Choosing moments to bound the energy of a seven-site cluster with 11 bonds in the Hubbard model

The seven sites have one orbital each, and the 11 bonds are 1–2–3–4–5, 1–4, 2–4, 2–5, 2–6, 2–7, 4–6 and 4–7. The Hamiltonian is H = −t Σ hᵢⱼ + U Σ nᵢ↑nᵢ↓, where hᵢⱼ = Σσ (c†ᵢσ cⱼσ + h.c.) hops along a bond. Here t = 1 and U = 4, so energies are in units of t.

E₀ is the lowest energy of this finite lattice model with five electrons. Which of 11 families of constraints raise a lower bound on it most cheaply?

Bounds are rounded outwards (lower ones down, upper ones up). Unless stated otherwise, gaps and percentages come from the printed numbers.

The one-electron levels are −3.702, 0 (four times), 1 and 2.702, so five free electrons leave an open shell, with three in the four orbitals at 0, at a total of −7.40. With the interaction, the best determinant found gives E₀ ≤ −5.9209, and a Lanczos vector of spin 1/2 over 735 determinants gives E₀ ≤ −6.2170. Their difference, 0.2961, serves as the correlation energy.

A ground state chosen with total Sᶻ = ½ makes the matrix ⟨A†B⟩ positive semidefinite for A, B in any list of operators, and has ⟨A†(Σnᵢ − 5)⟩ = ⟨A†(Sᶻ − ½)⟩ = 0, so the least ⟨H⟩ under these conditions is a lower bound. The first list has 1, cᵢσ, nᵢ, nᵢ↑nᵢ↓, cᵢ↑cᵢ↓, the spins Sᵢ and their adjoints. Operators that lead to an impossible sector are set to annihilate the state. Averaging over the 240 permutations of the sites that preserve H leaves 39 unknown moments, and the bound is −7.4032, which up to rounding is no better than dropping the interaction. No state has the optimal moments found. They make site 2 empty, single and double with probabilities p₀ = 0.422, p₁ = 0.578 and p₂ = 0.000, for which Cauchy–Schwarz limits √(⟨h₁₂⟩² + ⟨h₂₃⟩² + ⟨h₂₄⟩² + ⟨h₂₅⟩² + ⟨h₂₆⟩² + ⟨h₂₇⟩²) to √(8p₁)(√p₀ + √p₂) = 1.40, yet they have √(0.625² + 0.625² + 1.156² + 0.625² + 0.625² + 0.625²) = 1.81.

At site 2 the equations of motion are
  [c₂↑, H] = −c₁↑ − c₃↑ − c₄↑ − c₅↑ − c₆↑ − c₇↑ + 4n₂↓c₂↑,
  [n₂↓c₂↑, H] = 4n₂↓c₂↑ − (n₂↓c₁↑ − S⁻₂c₁↓ + c†₁↓c₂↑c₂↓) − (n₂↓c₃↑ − S⁻₂c₃↓ + c†₃↓c₂↑c₂↓) − (n₂↓c₄↑ − S⁻₂c₄↓ + c†₄↓c₂↑c₂↓) − (n₂↓c₅↑ − S⁻₂c₅↓ + c†₅↓c₂↑c₂↓) − (n₂↓c₆↑ − S⁻₂c₆↓ + c†₆↓c₂↑c₂↓) − (n₂↓c₇↑ − S⁻₂c₇↓ + c†₇↓c₂↑c₂↓).
They suggest some of these 11 candidates, each taken together with adjoints, spin-rotated images and i ↔ j:
- Hubbard operators: nᵢ↓cᵢ↑ on the 7 sites
- bond hops: c†ᵢσ cⱼσ′ on the 11 bonds
- bond pairs: cᵢσ cⱼσ′ on the 11 bonds
- spin-dressed electrons: Sᶻᵢcⱼ↑ + S⁻ᵢcⱼ↓ on the 11 bonds
- charge-dressed electrons: nᵢcⱼ↑ on the 11 bonds
- pair-dressed holes: c†ⱼ↓cᵢ↑cᵢ↓ on the 11 bonds
- exchange operators: Sᵢ·Sⱼ on the 11 bonds
- assisted hops: Σσ (nᵢ,−σ − ½)c†ᵢσ cⱼσ on the 11 bonds
- distant spin dressings: Sᶻᵢcₖ↑ + S⁻ᵢcₖ↓ on the 10 pairs i, k two bonds apart
- two-site density matrices: ρ ⪰ 0 on the 11 bonds
- three-site density matrices: ρ ⪰ 0 on the 25 connected triples

Each round tries every candidate left. The table gives the share of the remaining gap that it closes, and in brackets the moments that it adds. Of those that close at least 2% and a third of the round's largest share, the best per added moment is kept. A row ends when its family is kept. We stop after six rounds. Figures for sets whose bounds aren't printed use unrounded values.

candidate | round 1 | round 2 | round 3 | round 4 | round 5 | round 6
Hubbard operators | 68% (14)
bond hops | 31% (44) | 34% (38) | 1% (38) | 8% (24) | 17% (22) | 38% (12)
bond pairs | 15% (32) | 47% (26) | 0% (26) | 4% (19) | 0.3% (19) | 24% (8)
spin-dressed electrons | 0% (46) | 77% (43) | 78% (43)
charge-dressed electrons | 28% (43) | 17% (37) | 8% (37) | 13% (42) | 19% (45) | 65% (46)
pair-dressed holes | 38% (36) | 12% (40) | 3% (40) | 13% (44) | 42% (47)
exchange operators | 0% (11) | 0% (11) | 0% (11) | 1% (7) | 2% (5) | 11% (5)
assisted hops | 17% (53) | 14% (42) | 0% (42) | 0.3% (36) | 1% (34) | 1% (24)
distant spin dressings | 0% (16) | 52% (15) | 13% (15) | 51% (24)
two-site density matrices | 27% (10) | 55% (0)
three-site density matrices | 43% (206) | 66% (192) | 26% (192) | 31% (155) | 32% (148) | 69% (117)

round | added | moments | largest block | seconds for the kept set | E₀ ≥ | gap/correlation energy
1 | Hubbard operators | 53 | 8 | 0.07 | −6.5957 | 128%
2 | two-site density matrices | 53 | 8 | 0.07 | −6.3890 | 58%
3 | spin-dressed electrons | 96 | 11 | 0.1 | −6.2551 | 13%
4 | distant spin dressings | 120 | 16 | 0.3 | −6.2357 | 6.3%
5 | pair-dressed holes | 167 | 21 | 0.3 | −6.2279 | 3.7%
6 | bond hops | 179 | 21 | 0.5 | −6.2238 | 2.3%

The spin-dressed electrons work together with the Hubbard operators: they raise the bound by under 0.001 in round 1, but by 0.291 in round 2. Once the two-site density matrices are in, the gain from three-site density matrices falls from 0.252 to 0.045. Leaving one family out of the final set multiplies its gap by 54 (Hubbard operators), 3.3 (two-site density matrices), 20 (spin-dressed electrons), 4.4 (distant spin dressings), 2.3 (pair-dressed holes) and 1.60 (bond hops).

Here are some uncertified moments of the optima found, beside the symmetry-averaged trial state's. Some spin correlations are left out.

moment | round 1 | round 2 | round 6 | trial state
⟨n₁⟩ | 0.776 | 0.776 | 0.775 | 0.775
⟨n₂⟩ | 0.560 | 0.560 | 0.563 | 0.563
⟨n₁↑n₁↓⟩ | 0.012 | 0.017 | 0.019 | 0.019
⟨n₂↑n₂↓⟩ | 0.043 | 0.043 | 0.046 | 0.046
⟨h₁₂⟩ | 0.613 | 0.601 | 0.588 | 0.588
⟨h₂₄⟩ | 1.040 | 1.053 | 1.079 | 1.081
⟨S₁·S₂⟩ | – | – | −0.043 | −0.042
⟨S₂·S₄⟩ | – | – | −0.154 | −0.153

With the multipliers checked in interval arithmetic, the families kept give −6.2238 ≤ E₀ ≤ −6.2170. For other values of U, here is the bracket with the first list and Hubbard operators, and the share of it that one more family closes.

U | −8 | −2 | 1 | 2 | 8 | 16
E₀ ≤ | −20.503 | −10.166 | −6.998 | −6.678 | −5.694 | −5.253
E₀ ≥ | −21.341 | −10.482 | −7.152 | −6.937 | −6.160 | −5.724
bond hops | 38% | 48% | 28% | 30% | 38% | 36%
bond pairs | 0% | 0% | 50% | 47% | 49% | 41%
spin-dressed electrons | 13% | 15% | 70% | 73% | 81% | 85%
charge-dressed electrons | 40% | 36% | 17% | 17% | 21% | 33%
pair-dressed holes | 49% | 47% | 8% | 9% | 16% | 17%
exchange operators | 0% | 0% | 0% | 0% | 0% | 0%
assisted hops | 2% | 4% | 5% | 8% | 22% | 22%
distant spin dressings | 2% | 4% | 43% | 46% | 58% | 52%
two-site density matrices | 19% | 46% | 54% | 54% | 56% | 45%
three-site density matrices | 58% | 62% | 65% | 65% | 68% | 66%